Ground-state energy of a 1:1 mixture of parallel dipoles with Z = 1 and 26 in 2 dimensions

Classical parallel dipoles of the species P and Q, with moments Z = 1 and 26, fill a plane in the proportions 1:1. The pair energy is Z_i Z_j/r³. The dipoles are normal to the plane, and there is one per unit area on average. Bound E₀, the infimum of the energy per formula unit PQ over all periodic arrangements, with any cell.

Bounds are rounded outwards (lower ones down, upper ones up). Gaps and other differences come from the printed bounds.

Write 1/r³ = (2/√π) ∫ √τ exp(−τr²) dτ. Each Gaussian is nonnegative and so is its transform, so it contributes at least the larger of 0 and ½[(729/2)π/τ − 677], from the mean density and ΣZ² = 677. They cross at τ = (729/1354)π. Integrating gives Onsager's smearing bound, E₀ ≥ (4π/3) × 677 × (729/1354)^(3/2) ≥ 1120.

A crystal with the energy ε per particle at density 1 has ερ^(3/2) at density ρ. Coexisting crystals at equal pressure then have the mean energy ⟨ε^(2/5)⟩^(5/2), so the table gives ε^(2/5). It has the pure crystals and the best compounds tried (overall or for this composition), whose free parameters are tuned within a range.
formula | structure type | if unmixed | change | value, at most
P | triangular | – | – | 1.816362
Q | triangular | – | – | 24.613934
PQ | checkerboard | 13.215148 | −0.15 | 13.060725
PQ | honeycomb | 13.215148 | −0.14 | 13.072645
PQ | alternating rows (b/a = 1.3) | 13.215148 | −0.018 | 13.197352
P₂Q | centred honeycomb | 9.415553 | −0.21 | 9.201413
P₂Q | double rows (b/a = 2) | 9.415553 | −0.21 | 9.203877
P₃Q | centred kagome | 7.515755 | −0.16 | 7.358213
P₄Q | squares in squares | 6.375876 | −0.22 | 6.158724
P₆Q | triangles in triangles | 5.073158 | −0.22 | 4.851673
The lowest combination with the right composition is (1/2) Q + (1/2) P₂Q, with E ≤ 1231.50. Here P₂Q is p6mm with a = 1.563, Q at (0, 0), P at (1/3, 2/3).

More generally, replace each pair energy by a smooth h_ij(r) that is no larger. If the matrix of Fourier transforms ĥ_ij(k) is positive semidefinite, the sum of h over all pairs and self-pairs is a sum of squares over k, so keeping k = 0 alone gives E₀ ≥ [Σ n_i n_j ĥ_ij(0)/2 − Σ n_i h_ii(0)]/2, where n = 1, 1. A semidefinite program takes h_ij as a Gaussian-smoothed pair energy plus a polynomial in r² times a Gaussian, and interval arithmetic verifies it. Its dual is the relaxed optimum, a set of neighbour shells (uncertified, and counted only above 0.02 neighbours) that no crystal need have. The table has the nearest shell of each kind of pair. Gaps are relative to the size of the upper bound.
method | P around P | Q around P | Q around Q | lower bound | gap | seconds (per Gaussian width)
Gaussians | – | – | – | 1120 | 9.1% | –
degree 3 | – | 4.38 at 1.00 | – | 1218.8 | 1.0% | 0.6
degree 7 | 2.75 at 1.25 | 3.54 at 0.95 | 5.48 at 1.49 | 1227.57 | 0.32% | 1.3
degree 15 | 1.87 at 1.29 | 3.43 at 0.94 | 5.35 at 1.49 | 1228.24 | 0.26% | 1.7
degree 25 | 2.02 at 1.30 | 3.43 at 0.94 | 5.33 at 1.49 | 1228.27 | 0.26% | 3.3
So 1228.27 ≤ E₀ ≤ 1231.50. For comparison, Q has 6 Q around Q at 1.48; P₂Q has 3 P around P at 0.90, 3 Q around P at 0.90 and 6 Q around Q at 1.56.

Do the species mix? For one species with Z = 1 at density 1, the same method proves an energy ε of at least 4.4463725 per particle. By scaling, a fully separated state, whatever its crystals, has E ≥ 2[Σ n (Z²ε)^(2/5)/2]^(5/2) ≥ 1269.72, and the pure crystals above give E ≤ 1269.73. The combination above is lower, so mixing saves between 38.22 and 41.46 per formula unit.